Free energy of the spin-½ Ising antiferromagnet in a tilted field on the square lattice with two types of bond at T = 3

The infinite square lattice has sites A and B in each cell (x,y). With a bare letter meaning cell 0, the bonds of type 1 are the translates of A–B, A–B(−1,0) and A–B(0,−1); those of type 2 are the translates of A–B(−1,−1). Each site has Pauli matrices X, Y, Z, and H is the sum of ZᵢZⱼ over bonds of type 1, (1/2) ZᵢZⱼ over bonds of type 2 and −Xᵢ − Zᵢ over sites. Bound f = −T ln tr e^(−H/T) per site.

Bounds are rounded outwards (lower ones down, upper ones up). Gaps and their scale Δ come from the printed numbers, and Δ is rounded up.

Cover the lattice with copies of a tile of N sites. The product of their Gibbs states gives Nf ≤ −T ln tr e^(−H_tile/T) + ⟨cut bonds⟩ (Gibbs–Bogoliubov). For a lower bound, put bonds related by H's symmetries in one class, and divide each coupling in the tile by the share of its class that the tiles keep. H is then the mean of that tiling's symmetric images, and as f is concave in H, Nf is at least the scaled tile's free energy.

The tile 1 = B, 2 = A(0,1) has these levels.
on ↑↑, ↑↓, ↓↑, ↓↓, [−1, −1, −1, 0; −1, −1, 0, −1; −1, 0, −1, −1; 0, −1, −1, 3] gives −2.604, −1, 0.110, 3.494
With them unrounded, the trace is e^(0.86796) + e^(1/3) + e^(−0.0366) + e^(−1.1647) ≈ 5.0537, and the cut bonds add 0.1223, so f ≤ −2.3690. It lacks a class of bond, and so gives no lower bound.

The tile 1 = B(−1,0), 2 = A, 3 = B, 4 = A(0,1), repeated by (2,0) and (1,1), has these levels.
−5.367, −4.608, −3.094, −2.786, −2.654, −1.237, −1.086, −0.255, 0.103, 0.258, 0.988, 2.198, 2.674, 3.174, 3.461, 8.230
With them unrounded, the trace is e^(1.79) + e^(1.54) + e^(1.03) + e^(0.93) + e^(0.88) + … ≈ 26.643, and the cut bonds add 0.1196, so f ≤ −2.4319. Scaling 1–2, 2–3, 1–4, 3–4 by 2 makes the trace e^(2.57) + e^(2.53) + e^(1.31) + e^(1.05) + e^(0.95) + … ≈ 42.36, so f ≥ −2.8097.

These are the bounds from the tiles found to keep the most squared coupling, with times that leave out that search.
N | bonds kept | f ≥ | f ≤ | time
2 | 1 of 4 | – | −2.3690 | 0.01 s
4 | 4 of 8 | −2.8097 | −2.4319 | 0.01 s
6 | 7 of 12 | −2.7333 | −2.4705 | 0.03 s
8 | 10 of 16 | −2.7130 | −2.4732 | 0.1 s
10 | 13 of 20 | −2.6956 | −2.4871 | 2 s

Now order the sites by y, then x, then letter. Give each a shield, a few earlier sites, and let h be its bonds to earlier sites plus its field. By strong subadditivity, f is at least the mean over sites of ⟨h⟩ − T[S(site and shield) − S(shield)]. Each term alone is at least −T ln λmax(R), where R is e^(−h/T) traced over the site.
A has the earlier neighbours B(−1,0), B(0,−1), B(−1,−1), and R has eigenvalues 2.141 (×3), 2.372 (×3), 2.861, 3.662. Its shield then grows by B(1,−1).
B has the earlier neighbour A, and R has eigenvalues 2.112, 2.582. Its shield then grows by B(1,−1), B(−1,0), B(0,−1).
So −(3/2) ln(3.662 × 2.582) gives f ≥ −3.37. The Markov entropy decomposition instead minimizes that mean over density matrices that agree wherever their images under H's symmetries overlap, with shields grown to k sites. Its gap to the best tiling's f ≤ −2.4871 is given relative to Δ = 0.508, the most that the best lower bound lets f lie below −T ln 2.
k | unknown averages | f ≥ | gap/Δ | time
1 | 85 | −2.7964 | 61% | 0.1 s
2 | 103 | −2.6710 | 36% | 0.1 s
3 | 191 | −2.6150 | 25% | 0.2 s
4 | 794 | −2.5865 | 20% | 3 s

These are some uncertified averages in the density matrices that attain those bounds, with a dash where none of them holds the sites.
average | k = 1 | k = 2 | k = 4
⟨ZZ⟩ on A, B | −0.291 | −0.368 | −0.335
⟨ZZ⟩ on A, B(−1,0) | −0.596 | −0.418 | −0.347
⟨ZZ⟩ on A, B(−1,−1) | −0.594 | −0.465 | −0.229
⟨X⟩ on A | 0.237 | 0.269 | 0.278
⟨Z⟩ on A | 0.097 | 0.101 | 0.119
⟨ZZ⟩ on B(−1,0), B(0,−1) | 0.942 | 0.363 | 0.229
⟨ZZ⟩ on B(−1,0), B(−1,−1) | 0.943 | 0.677 | 0.226
⟨ZZ⟩ on A, B(1,−1) | – | −0.779 | −0.336

With translations as the only lattice symmetry, k = 3 gives −2.6546. For comparison, the high-temperature series −T ln 2 − (29/16)T⁻¹ + (7/4)T⁻² − (1535/384)T⁻³ is no bound. It is set beside the bounds on f here.
T | k = 3 ≥ | tiles ≤ | series
12 | −8.462 | −8.438 | −8.459
6 | −4.439 | −4.385 | −4.431
3 | −2.615 | −2.487 | −2.637
3/2 | −2.000 | −1.728 | −2.655
3/4 | −1.910 | −1.525 | −9.301